A wire network of eight cells at flux 1/12 per square

1 2 3 ·
1 4 4 5
6 6 4 7
6 6 8 ·

Equal digits mark the unit squares of one cell, and thin wires follow the cells' outlines. With f = 1/12 flux quanta per square, bound the lowest eigenvalue λ of (−i d/ds − a)², where a is the vector potential along a wire and junctions are Kirchhoff. In a superconductor, λ sets the Little–Parks shift of Tc.

Bounds are rounded outwards (lower ones down, upper ones up). Percentages come from the printed bounds.

From the picture's lower left corner, the junctions are at A(1, 4), B(2, 4), C(1, 3), D(2, 3), E(3, 3), F(0, 2), G(1, 2), H(3, 2), I(4, 2), J(2, 1), K(3, 1), L(2, 0). A ring of length P whose flux is δ from an integer costs at least (2πδ/P)². Share out each wire's kinetic energy among rings:

cells enclosed | wires | P | flux | level | share | share×level ≥
2 | AB AC BD CD | 4 | 1/12 | π²/576 | 1/10 | 0.0017
3 | BD BE DE | 4 | 1/12 | π²/576 | 3/10 | 0.0051
5 | EH EI HI | 4 | 1/12 | π²/576 | 1/10 | 0.0017
7 | HI HK IK | 4 | 1/12 | π²/576 | 1/10 | 0.0017
8 | JK JL KL | 4 | 1/12 | π²/576 | 1/5 | 0.0034
1, 2 | AB AF BD CD CG FG | 8 | 1/4 | π²/256 | 1/5 | 0.0077
1, 6 | AC AF CG FL GJ JL | 12 | 1/2 | π²/144 | 1/5 | 0.0137
2, 3 | AB AC BE CD DE | 6 | 1/6 | π²/324 | 1/5 | 0.0060
4, 6 | CD CG DE EH FG FL HK JK JL | 12 | 7/12 | 25π²/5184 | 1/10 | 0.0047
5, 7 | EH EI HK IK | 6 | 1/6 | π²/324 | 1/2 | 0.0152
6, 8 | FG FL GJ JK KL | 10 | 5/12 | π²/144 | 1/5 | 0.0137
1, 2, 3 | AB AF BE CD CG DE FG | 10 | 1/3 | π²/225 | 1/10 | 0.0043
1, 4, 7 | AC AF CD DE EH FG GJ HI IK JK | 14 | 1/2 | π²/196 | 1/10 | 0.0050
1, 2, 4, 7 | AB AF BD DE EH FG GJ HI IK JK | 14 | 7/12 | 25π²/7056 | 1/10 | 0.0034
2, 3, 4, 7 | AB AC BE CG EH GJ HI IK JK | 12 | 1/2 | π²/144 | 1/10 | 0.0068
2, 4, 5, 8 | AB AC BD CG DE EI GJ HI HK JL KL | 14 | 1/2 | π²/196 | 1/10 | 0.0050
3, 4, 5, 8 | BD BE CD CG EI GJ HI HK JL KL | 14 | 1/2 | π²/196 | 1/5 | 0.0100
1, 2, 3, 4, 5, 6, 7, 8 | AB AF BE EI FL IK KL | 16 | 7/6 | π²/2304 | 1/10 | 0.0004

No wire's shares may exceed 1 in all, and each wire collects share×level from every ring through it. The phase θ is for later.

wire | cells beside it | ℓ | θ = 2πf∫x dy | share used | cost per probability
AB | 2 | 1 | 0 | 1 | 0.0017 + 0.0077 + 0.0060 + 0.0043 + 0.0034 + 0.0068 + 0.0050 + 0.0004 = 0.0353
AC | 1, 2 | 1 | −π/6 | 4/5 | 0.0017 + 0.0137 + 0.0060 + 0.0050 + 0.0068 + 0.0050 = 0.0382
AF | 1 | 3 | 0 | 4/5 | 0.0077 + 0.0137 + 0.0043 + 0.0050 + 0.0034 + 0.0004 = 0.0345
BD | 2, 3 | 1 | −π/3 | 1 | 0.0017 + 0.0051 + 0.0077 + 0.0034 + 0.0050 + 0.0100 = 0.0329
BE | 3 | 2 | −π/2 | 1 | 0.0051 + 0.0060 + 0.0043 + 0.0068 + 0.0100 + 0.0004 = 0.0326
CD | 2, 4 | 1 | 0 | 1 | 0.0017 + 0.0077 + 0.0060 + 0.0047 + 0.0043 + 0.0050 + 0.0100 = 0.0394
CG | 1, 4 | 1 | −π/6 | 1 | 0.0077 + 0.0137 + 0.0047 + 0.0043 + 0.0068 + 0.0050 + 0.0100 = 0.0522
DE | 3, 4 | 1 | 0 | 1 | 0.0051 + 0.0060 + 0.0047 + 0.0043 + 0.0050 + 0.0034 + 0.0050 = 0.0335
EH | 4, 5 | 1 | −π/2 | 1 | 0.0017 + 0.0047 + 0.0152 + 0.0050 + 0.0034 + 0.0068 = 0.0368
EI | 5 | 2 | −2π/3 | 1 | 0.0017 + 0.0152 + 0.0050 + 0.0100 + 0.0004 = 0.0323
FG | 1, 6 | 1 | 0 | 4/5 | 0.0077 + 0.0047 + 0.0137 + 0.0043 + 0.0050 + 0.0034 = 0.0388
FL | 6 | 4 | 0 | 3/5 | 0.0137 + 0.0047 + 0.0137 + 0.0004 = 0.0325
GJ | 4, 6 | 2 | −π/3 | 1 | 0.0137 + 0.0137 + 0.0050 + 0.0034 + 0.0068 + 0.0050 + 0.0100 = 0.0576
HI | 5, 7 | 1 | 0 | 4/5 | 0.0017 + 0.0017 + 0.0050 + 0.0034 + 0.0068 + 0.0050 + 0.0100 = 0.0336
HK | 4, 7 | 1 | −π/2 | 1 | 0.0017 + 0.0047 + 0.0152 + 0.0050 + 0.0100 = 0.0366
IK | 7 | 2 | −2π/3 | 1 | 0.0017 + 0.0152 + 0.0050 + 0.0034 + 0.0068 + 0.0004 = 0.0325
JK | 4, 8 | 1 | 0 | 4/5 | 0.0034 + 0.0047 + 0.0137 + 0.0050 + 0.0034 + 0.0068 = 0.0370
JL | 6, 8 | 1 | −π/3 | 4/5 | 0.0034 + 0.0137 + 0.0047 + 0.0050 + 0.0100 = 0.0368
KL | 8 | 2 | −π/2 | 4/5 | 0.0034 + 0.0137 + 0.0050 + 0.0100 + 0.0004 = 0.0325

The cheapest wire bounds the whole, so λ ≥ 0.0323, set by EI. From above, London's trial state has constant modulus. If its phase winds (0, 0, 0, 1, 0, 0, 0, 0) times around the cells, its loop currents 2πj obey Kirchhoff's equations, with lengths as resistances and winding − flux as the source:

6j₁ − j₂ − j₄ − j₆ = −1/6
−j₁ + 4j₂ − j₃ − j₄ = −1/12
−j₂ + 4j₃ − j₄ = −1/12
−j₁ − j₂ − j₃ + 8j₄ − j₅ − 2j₆ − j₇ − j₈ = 1 − 1/4
−j₄ + 4j₅ − j₇ = −1/12
−j₁ − 2j₄ + 8j₆ − j₈ = −1/3
−j₄ − j₅ + 4j₇ = −1/12
−j₄ − j₆ + 4j₈ = −1/12

Thus j ≈ (−0.018457, −0.004634, −0.000942, 0.084197, 0.000288, −0.023636, 0.000288, −0.005693), and Σj×(right side) ≈ 0.07499. Times 4π², over the total length 29, this gives λ ≤ 0.1021. The windings (0, 0, 0, 0, 0, 1, 0, 0) give the next-lowest value, 0.1045.

Solving on each wire gives an exact count. The levels below k² number Σ⌊kℓ/π⌋ plus the negative pivots of the Hermitian matrix with diagonal Σ cot kℓ and off-diagonals −Σexp(iθ)/sin kℓ.

Here every kℓ is below π, so only the pivots count.

k | pivots, A to L | count
0.2674 | 8.27, 7.26, 8.80, 6.58, 6.53, 4.64, 2.71, 8.24, 3.21, 7.23, 2.86, 0.00057 | 0
0.2675 | 8.26, 7.25, 8.80, 6.58, 6.52, 4.64, 2.71, 8.24, 3.20, 7.22, 2.85, −0.0062 | 1

The count gives 0.071502 ≤ λ ≤ 0.071557. The rings reach 45% of that upper bound, and London's exceeds it by 43%.

The three methods at this and other fields:

flux f | rings' bound, best shares | λ | London's bound | windings
1/20 | 0.0309 | 0.0441 to 0.0442 | 0.0469 | (0, 0, 0, 0, 0, 0, 0, 0)
1/12 | 0.0344 | 0.071502 to 0.071557 | 0.103 | (0, 0, 0, 1, 0, 0, 0, 0)
1/10 | 0.0414 | 0.0791 to 0.0792 | 0.103 | (0, 0, 0, 1, 0, 0, 0, 0)
1/5 | 0.0375 | 0.115 to 0.116 | 0.139 | (0, 0, 0, 1, 0, 1, 0, 0)
3/10 | 0.0725 | 0.154 to 0.155 | 0.262 | (1, 0, 0, 1, 0, 1, 0, 0)
2/5 | 0.0556 | 0.165 to 0.166 | 0.369 | (1, 0, 1, 1, 0, 2, 1, 0)
1/2 | 0.0798 | 0.126 to 0.127 | 0.388 | (1, 0, 1, 2, 0, 2, 1, 0)